The spatial extent of chlorosilane from density matrices under an energy cap

Chlorosilane, H₃SiCl, has Si–Cl in that order along the threefold axis z, and one H in the yz plane. It has Si–H = 1.49 Å, Si–Cl = 2.08 Å and ∠HSiCl = 109°. Ĥ is the Coulomb Hamiltonian of 12 electrons (22 more are frozen) in 8 orbitals: 8a₁² 3e⁴ 9a₁² 4e⁴ of Hartree–Fock (RHF) in cc-pVDZ, and the lowest 2 of the 4 virtual combinations closest to the STO-3G space. Its rounded integrals define a finite-basis problem, not the continuum one. Energies are in mEh, with totals counted from E(RHF) = −750.222 Eh. The Fock levels are 8a₁ −733 (50% on Si), 3e −527 (41% on H), 9a₁ −526 (67% on Cl), 4e −450 (71% on Cl), 10a₁ 288 (67% on Si) and 11a₁ 426 (54% on Si). Percentages are uncertified weights of orbitals on sets of like atoms and, below, of vectors in excitations i → a of the RHF determinant (only the largest are listed).

ψ is the lowest of 184 ¹A′ states (in Cs), and A is the spatial extent, Σr² over the 12 active electrons, about the centre of nuclear charge (in a₀²). Operators are projected on these states. Enclose ⟨A⟩ in ψ by semidefinite programs over the 616 elements of the one- and two-electron density matrices, given the electron number N, the spin S and an upper bound U on the energy. Bounds are rounded outwards. Widths are taken from the printed bounds; other table entries, intermediate steps and diagnostics use unrounded values.

The one-electron matrix of A has the rounded eigenvalues 4.3, 8 (×2), 8.6, 12.48, 14.87 (×2), 17.94. Filling the unrounded ones from either end with 6 pairs gives A₋ = 112.4 ≤ A ≤ A₊ = 153.6. Shell by shell, RHF gives 2×11.693 (8a₁) + 4×12.175 (3e) + 2×9.680 (9a₁) + 4×10.692 (4e) ≈ 134.2. Every state has ⟨O†O⟩ ≥ 0 for O ~ aa (D), a†a† (Q) and a†a (G), and ⟨O†O + OO†⟩ ≥ 0 for aaa (T1). For O ~ a†a that keep its spin and spatial symmetry, the eigenstate ψ also obeys 16 Brillouin equations ⟨[Ĥ, O]⟩ = 0 (B) and, being the lowest, stability, ⟨[O†, [Ĥ, O]]⟩ ≥ 0 (St). So ⟨A⟩ lies between the extremes of A over all density matrices that pass these tests and have ⟨Ĥ⟩ ≤ U; no gap is needed. With U = −13.53, from full CI, verified dual solutions give these intervals, whose widths are in units of 0.118, the distance from RHF's 134.217 to the uncertified true 134.099:
conditions | largest block | seconds | energy ≥ | ⟨A⟩ | width
D and occupations ≤ 2 | 24 | 0.72 | −6324 | [112.4, 153.6] | 350
DQ | 24 | 1.3 | −22.5 | [132.5, 135.4] | 25
DQG | 40 | 3.8 | −14.20 | [133.69, 134.47] | 6.6
DQG + B | 40 | 3.3 | −14.20 | [134.01, 134.15] | 1.2
DQG + T1 | 94 | 13 | −13.81 | [133.84, 134.34] | 4.2
DQG + T1 + B | 94 | 13 | −13.81 | [134.046, 134.131] | 0.72

B removes 82% of the DQG width. It cannot raise the energy bound, since the relaxed set is closed under orbital rotations. T1 takes the distance from that bound to U from 0.67 to 0.28, for which a square-root law predicts a width of 0.78×√(0.28/0.67) ≈ 0.50; it is 0.5. Keeping occupations between 0 and 2, DQG + B gives [133.98, 134.15] without D, [133.60, 134.31] without Q and [133.61, 134.28] without G.

On states of this N and S, with the squares O†O sorted by O's spin, the DQG certificates read, with rounded multipliers, A − 133.69 ⪰ 0.293(U − Ĥ) + squares, whose mean in ψ includes 50% from triplet G, 21% from singlet G and 18% from singlet Q; and 134.47 − A ⪰ 0.285(U − Ĥ) + squares, whose mean in ψ includes 46% from triplet G, 25% from singlet G and 14% from triplet Q. DQG's extreme one-electron density matrices (uncertified) differ most in:
element | of A | at the minimum | in ψ | at the maximum
8a₁–10a₁ | 4.04 | −0.044 | −0.009 | 0.024
8a₁–11a₁ | 2.01 | −0.020 | −0.006 | 0.008
9a₁–11a₁ | 1.5 | −0.020 | −0.007 | 0.006
9a₁–10a₁ | 0.46 | 0.007 | 0.015 | 0.022
The minimum has |⟨[Ĥ, O]⟩| = 56 for the rotation of 8a₁ into 10a₁, and a violated doublet T1 condition, led by a(9a₁) a(10a₁) a(10a₁). The maximum has |⟨[Ĥ, O]⟩| = 55 for the rotation of 8a₁ into 10a₁, and a violated doublet T1 condition, led by a(9a₁) a(10a₁) a(10a₁).

Looser caps give these intervals, beside the extremes over genuine states under the same cap:
cap U | all ¹A′ states (uncertified) | DQG | DQG + B | DQG + B + St
none | – | [112.4, 153.6] | [117.6, 146.0] | [120.7, 141.0]
0 (RHF) | [132.3, 135.8] | [132.2, 135.9] | [133.68, 134.35] | [133.68, 134.34]
−13.4 (CISD) | [133.93, 134.27] | [133.66, 134.51] | [134.01, 134.15] | [134.01, 134.15]
−13.53 (full CI) | [134.077, 134.121] | [133.69, 134.47] | [134.01, 134.15] | [134.01, 134.15]

Under the RHF and CISD caps, DQG + B gives a narrower interval than perfect knowledge of which density matrices belong to states would. With no cap, B and St leave 49% of DQG's interval, and B alone 69%. The RHF value, 134.2173, is first excluded by DQG + B, and DQG + T1 + B proves that correlation in this space lowers ⟨A⟩ by 0.086 to 0.172 a₀².